Weighted Anderson clusters for the spin-(½, ½, ½, 3/2) Heisenberg chain with bond pattern J, J, J′, J′

Each cell n ∈ ℤ has spins aₙ, bₙ, cₙ and dₙ of lengths ½, ½, ½ and 3/2 (ħ = 1), and

H = Σₙ [−aₙ·bₙ − bₙ·cₙ + 2 (cₙ·dₙ + dₙ·aₙ₊₁)].

Bound the ground-state energy per cell, e, by sharing each coupling among its copies in a finite cluster, equally and then optimally.

Gaps and percentage ranges come from the printed, rounded bounds, and the ranges are rounded outwards (lower ends down, upper ends up).

If the translates of K add up to H, then e is at least K's lowest level. All bounds are verified and rounded outwards. On the consecutive sites b₁, c₁, d₁, a₂, b₂ (written b₁…b₂), equal shares give

K = −a₂·b₂ − b₁·c₁ + 2 (c₁·d₁ + d₁·a₂).

For total spin ½, with b₁ + c₁, b₁ + c₁ + d₁ and b₁ + c₁ + d₁ + a₂ of lengths (1, ½, 0), (1, ½, 1), (0, 3/2, 1) or (1, 3/2, 1), the matrix is [[−21/4, −√3/4, 0, 0], [−√3/4, −17/12, 0, 2√5/3], [0, 0, −2, √15/2], [0, 2√5/3, √15/2, −10/3]]. The sectors of K begin at −(7 + √14)/2 ≈ −5.371 for total spin ½ (4 multiplets), −4.960 for 3/2 (6), −2.239 for 5/2 (4) and 2.5 for 7/2 (1). So e ≥ −5.371.

On a₁…b₂, equal shares give

K = −(1/2) (a₁·b₁ + a₂·b₂) − b₁·c₁ + 2 (c₁·d₁ + d₁·a₂).

The sectors of K begin at −5.300 for total spin 0 (4 multiplets), −5.3791 for 1 (10), −5.076 for 2 (10), −2.301 for 3 (5) and 2.5 for 4 (1). So e ≥ −5.380.

The lowest multiplet has ⟨a₁·b₁⟩ = 0.23 and ⟨a₂·b₂⟩ = 0.16. To first order, moving part of a negative coupling to a copy with a lower mean raises the level. Optimizing and rounding gives

K = −0.2 a₁·b₁ − 0.8 a₂·b₂ − b₁·c₁ + 2 c₁·d₁ + 2 d₁·a₂.

The sectors of K begin at −5.280 for total spin 0, −5.369 for 1, −5.004 for 2, −2.262 for 3 and 2.5 for 4. So e ≥ −5.369.

Matrix-product states of bond dimension χ give e ≤ −5.250 (χ = 2), −5.325 (χ = 4), −5.332 (χ = 8) and −5.333 (χ = 16 to 48). For 10 of the 24 clusters tried, picked by their results, the table has the lower bound with equal shares, that level's total spin, and the bound with optimized shares. A gap is the distance to −5.333 as a fraction of |e| ≈ 5.333.

cluster | spins | states | equal shares | total spin | gap | optimized | gap | time
b₁…b₂ | 5 | 64 | −5.371 | ½ | 0.71% | −5.371 | 0.71% | 0.01 s
a₁…b₂ | 6 | 128 | −5.380 | 1 | 0.88% | −5.369 | 0.68% | 0.01 s
c₁…a₃ | 7 | 512 | −5.377 | ½ | 0.83% | −5.367 | 0.64% | 0.02 s
b₁…a₃ | 8 | 1024 | −5.378 | 0 | 0.84% | −5.367 | 0.64% | 0.04 s
a₁…a₃ | 9 | 2048 | −5.389 | ½ | 1.1% | −5.361 | 0.53% | 0.06 s
b₁…b₃ | 9 | 2048 | −5.359 | ½ | 0.49% | −5.349 | 0.30% | 0.03 s
c₁…c₃ | 9 | 2048 | −5.389 | ½ | 1.1% | −5.361 | 0.53% | 0.06 s
d₁…d₃ | 9 | 4096 | −5.365 | 3/2 | 0.60% | −5.354 | 0.39% | 0.06 s
a₁…b₃ | 10 | 4096 | −5.365 | 1 | 0.60% | −5.349 | 0.30% | 0.1 s
b₁…d₃ | 11 | 16384 | −5.355 | ½ | 0.41% | −5.348 | 0.28% | 0.4 s

So −5.348 ≤ e ≤ −5.333. The lower bound comes from the row b₁…d₃, whose shares are listed below. Optimized, b₁…b₃ already beats the −5.355 of eleven spins with equal shares. The cluster a₁…a₃, which cuts d₀·a₁ on the left and a₃·b₃ on the right, leaves an optimized gap of 0.028, which is 1.8 times the 0.016 of b₁…b₃, which cuts a₁·b₁ on the left and b₃·c₃ on the right. On b₁…b₃ optimizing gains 0.010. With the rest kept equal, reweighting aₙ·bₙ and bₙ·cₙ alone recovers 85% of the unrounded gain; cₙ·dₙ and dₙ·aₙ₊₁ alone, 5% (separate gains need not add up).

On b₁…d₃, the rounded shares below, listed from left to right, prove e ≥ −5.348. At the optimum, some state of the lowest level gives all copies of a term one mean. The means are uncertified.

term | copies' means at equal shares | new shares | common mean at the optimum | trial state
aₙ·bₙ | 0.19, 0.19 | −0.55, −0.45 | 0.188 | 0.181
bₙ·cₙ | 0.21, 0.17, 0.20 | −0.18, −0.68, −0.14 | 0.188 | 0.182
cₙ·dₙ | −1.24, −1.24, −1.25 | 0.51, 1.31, 0.18 | −1.243 | −1.243
dₙ·aₙ₊₁ | −1.24, −1.24 | 0.98, 1.02 | −1.243 | −1.243

The classical energy is −3.5, so fluctuations deepen it by 52.3 to 52.8%. Linear spin-wave theory gives −5.1719, above [−5.348, −5.333].

With coupling J on cₙ·dₙ and dₙ·aₙ₊₁, the cluster a₁…b₂ has these rounded best shares. The upper bounds use χ ≤ 16.

J | equal-share bound | shares of aₙ·bₙ | e ≥ | e ≤
0.5 | −1.668 | −0.3, −0.7 | −1.666 | −1.637
1 | −2.896 | −0.25, −0.75 | −2.890 | −2.857
3 | −7.873 | 0, −1 | −7.861 | −7.822
4 | −10.370 | 0, −1 | −10.355 | −10.316